Sums of squares for the gap of a 5-state chain with a matrix-product ground state

On an infinite chain with the states |0⟩, |1⟩, |2⟩, |3⟩, |4⟩, Ω has amplitudes ⋯A(s₁)A(s₂)⋯, where
A(0) = [[0,0,1], [−1,0,0], [0,−2,0]]
A(1) = [[0,2,0], [0,0,−1], [−1,0,0]]
A(2) = [[0,0,1], [2,0,0], [0,−1,0]]
A(3) = [[0,0,1], [−1,0,0], [0,1,0]]
A(4) = [[1,0,0], [0,1,0], [0,0,−1]]
In H = Σhᵢ, each h projects 2 adjacent sites on the kernel of their density matrix in Ω. Bound the bulk gap Δ.

All bounds are rounded outwards (lower ones down, upper ones up). The percentage width comes from the printed bounds, as does the percentage after “at least”, which is rounded down.

The entries of A(s₁)A(s₂) give the 2-site states that occur in Ω:
(1,1): −|01⟩ − 2|10⟩ + 4|12⟩ − 2|13⟩ − |21⟩ − |31⟩ + |44⟩
(1,2): −2|00⟩ − |02⟩ + |03⟩ + 2|14⟩ − 2|20⟩ − |22⟩ + |23⟩ − 2|30⟩ − |32⟩ + |33⟩ + 2|41⟩
(1,3): −|04⟩ − 2|11⟩ − |24⟩ − |34⟩ + |40⟩ + |42⟩ + |43⟩
(2,1): −|04⟩ + |11⟩ + 2|24⟩ − |34⟩ − |40⟩ + 2|42⟩ − |43⟩
(2,2): −2|01⟩ + 2|10⟩ + |12⟩ − |13⟩ + 4|21⟩ − 2|31⟩ + |44⟩
(2,3): −|00⟩ − |02⟩ − |03⟩ + |14⟩ + 2|20⟩ + 2|22⟩ + 2|23⟩ − |30⟩ − |32⟩ − |33⟩ − |41⟩
(3,1): 2|00⟩ − 4|02⟩ + 2|03⟩ − |14⟩ + |20⟩ − 2|22⟩ + |23⟩ − |30⟩ + 2|32⟩ − |33⟩ + |41⟩
(3,2): −2|04⟩ − 2|11⟩ − |24⟩ + |34⟩ + 2|40⟩ + |42⟩ − |43⟩
(3,3): 2|01⟩ − |10⟩ − |12⟩ − |13⟩ + |21⟩ − |31⟩ + |44⟩
They span 9 of 25 dimensions. Products of length 2 span all 3×3 matrices and 3 sites have exactly 9 zero-energy states. So on any longer stretch those differ only by their end indices, and Ω is the infinite chain's only one. The range of h, split into the parts P that it does not mix, is the orthogonal complement, spanned by these vectors:
P₁: |00⟩ − |03⟩ − |20⟩ + |23⟩; |00⟩ − |03⟩ − |30⟩ + |33⟩; |02⟩ + |20⟩ − |22⟩ − |30⟩; |00⟩ + |14⟩ − |22⟩ − |32⟩ − |41⟩; |00⟩ + |14⟩ + |23⟩ + |30⟩ + |33⟩; |14⟩ − |20⟩ + |32⟩ − |33⟩ − |41⟩; |00⟩ + |03⟩ + |22⟩ − |23⟩ − |30⟩ − |32⟩; |00⟩ + |14⟩ + |20⟩ − |23⟩ − |32⟩ + |41⟩
P₂: |01⟩ + |12⟩ + |21⟩ + |31⟩ − |44⟩; |01⟩ + |10⟩ + |12⟩ + |13⟩ + |31⟩ + 2|44⟩; |01⟩ + |12⟩ + 2|13⟩ − 2|31⟩ − |44⟩; |01⟩ + 3|10⟩ − 2|13⟩ − 2|21⟩ − |31⟩
P₃: |04⟩ − |34⟩ + |40⟩ − |43⟩; |04⟩ − |11⟩ + |34⟩ − |40⟩ + |42⟩; |04⟩ + |24⟩ + |34⟩ + |40⟩ + |42⟩ + |43⟩; |04⟩ + 2|11⟩ − 2|24⟩ + |40⟩ + 2|42⟩

The transfer map E(X) = ΣA(s)XA(s)ᵀ is [[1,4,3], [6,1,1], [1,6,1]] on X₁₁,X₂₂,X₃₃ and [[1,−2,0], [−1,−1,1], [−2,−2,−1]] on X₁₂,X₂₃,X₃₁ (likewise transposed). From (x − 8)(x² + 5x + 10)(x³ + x² − x − 9)² = 0 its top eigenvalue is λ = 8, with left eigenvector L = diag(43, 46, 25) and right R = diag(1, 1, 1). The next in modulus is 3.16e^(±0.79πi), so the correlation length is 1.08.

One site has density matrix [[189,0,1,39,0], [0,243,0,0,0], [1,0,252,−74,0], [39,0,−74,114,0], [0,0,0,0,114]]/912. A single mode Σₓe^(ikx)(Oₓ − ⟨O⟩)Ω is orthogonal to Ω, so Δ is at most its energy f/S, where f and S are the Fourier sums over all x of ⟨O₀†HOₓ⟩ and of the connected Cₓ = ⟨O₀†Oₓ⟩. Cₓ and S come from unrounded values. The 9 best distinct bounds from the |s⟩⟨t|, with k the best multiple of π/2 or π/3 for each O:
O | ⟨O⟩ | C₀, C₁, C₂ | f | k | S | Δ ≤
|0⟩⟨1| | 0 | 81/304, −37/1824, −0.00531 | 0.302 − 0.00451 cos k | 2π/3 | 0.300 | 1.02
|0⟩⟨3| | 13/304 | 0.123, −0.0142, −0.00322 | 0.1518 + 0.007427 cos k | 2π/3 | 0.1502 | 0.986
|0⟩⟨4| | 0 | 1/8, −97/7296, 0.00451 | 0.146 + 0.00256 cos k | π | 0.163 | 0.880
|1⟩⟨0| | 0 | 63/304, −37/1824, −0.00531 | 0.2134 − 0.008023 cos k | 2π/3 | 0.2408 | 0.903
|1⟩⟨1| | 81/304 | 0.195, −0.0274, 0.0190 | 0.207 − 0.0476 cos k | π | 0.306 | 0.833
|1⟩⟨3| | 0 | 1/8, 203/7296, 0.00266 | 0.1317 + 0.03676 cos k | 0 | 461/2451 | 0.896
|1⟩⟨4| | 0 | 1/8, 101/7296, 59/58368 | 0.1220 + 0.0005355 cos k | 0 | 0.1594 | 0.769
|2⟩⟨2| | 21/76 | 0.200, −0.0315, 0.0106 | 0.2479 + 0.003062 cos k | π | 0.2842 | 0.862
|2⟩⟨3| | −37/456 | 0.118, −0.0182, −0.000947 | 0.134 + 0.00315 cos k | 2π/3 | 0.145 | 0.914
Optimizing a plane wave of one tensor B that replaces the A's on 1, 2, 3 sites (36, 180, 900 parameters, 5 s) gives Δ ≤ 0.176, 0.165, 0.164 at k = 7π/8, 41π/48, 41π/48.

Lower bounds. Let εₘ be the least nonzero level of m consecutive terms with open ends. Terms more than 1 apart commute, so their products are ≥ 0, and ‖h‖ ≤ 1. Squaring the block and adding its translates, as Knabe did, then gives Δ ≥ (mεₘ − 1)/(m − 1), which no length below makes positive. More flexibly, a semidefinite program makes Σᵢⱼhᵢhⱼ/(m − |i − j|) − γΣhᵢ/m + Y⊗1 − 1⊗Y ≥ 0 on the block, where Y acts on the excited states of m − 1 terms, within each class of strings that they connect. Over all translates Y cancels and only distant products are missing, so H² ≥ γH and Δ ≥ γ.
m | largest matrix | εₘ ≥ | unknowns in Y | γ | seconds
2 | 47 | 0.1517 | 56 | fails (≈ −0.34) | 0.05
3 | 219 | 0.1776 | 2322 | 0.118 | 5

What mattered at m = 3. Each version of that inequality is limited by a worst block state (uncertified), whose products at distance 0, 1, … add up to about the best γ, in units of its energy. With Y = 0 it has 19, 52, 29% of its energy on successive terms, whereas Y forces equal shares.
version | % of its energy in the leading parts of h | products by distance | γ
Y = 0 | P₁: 51, P₃: 31, P₂: 18 | 1.000, −1.240, 0.038 | none
no products beyond distance 1 | P₁: 39, P₂: 33, P₃: 28 | 1.000, −1.116 | none
full | P₃: 38, P₁: 36, P₂: 26 | 1.000, −0.931, 0.050 | 0.118
The best trial state puts 28, 30, 42% of its energy in P₁, P₂, P₃.

So 0.118 ≤ Δ ≤ 0.164, a width of 28% of the upper bound. The level ε₃ exceeds Δ by at least 8.2%. A ring of 6 sites has gap 0.167 (uncertified), but these bounds are for the infinite chain.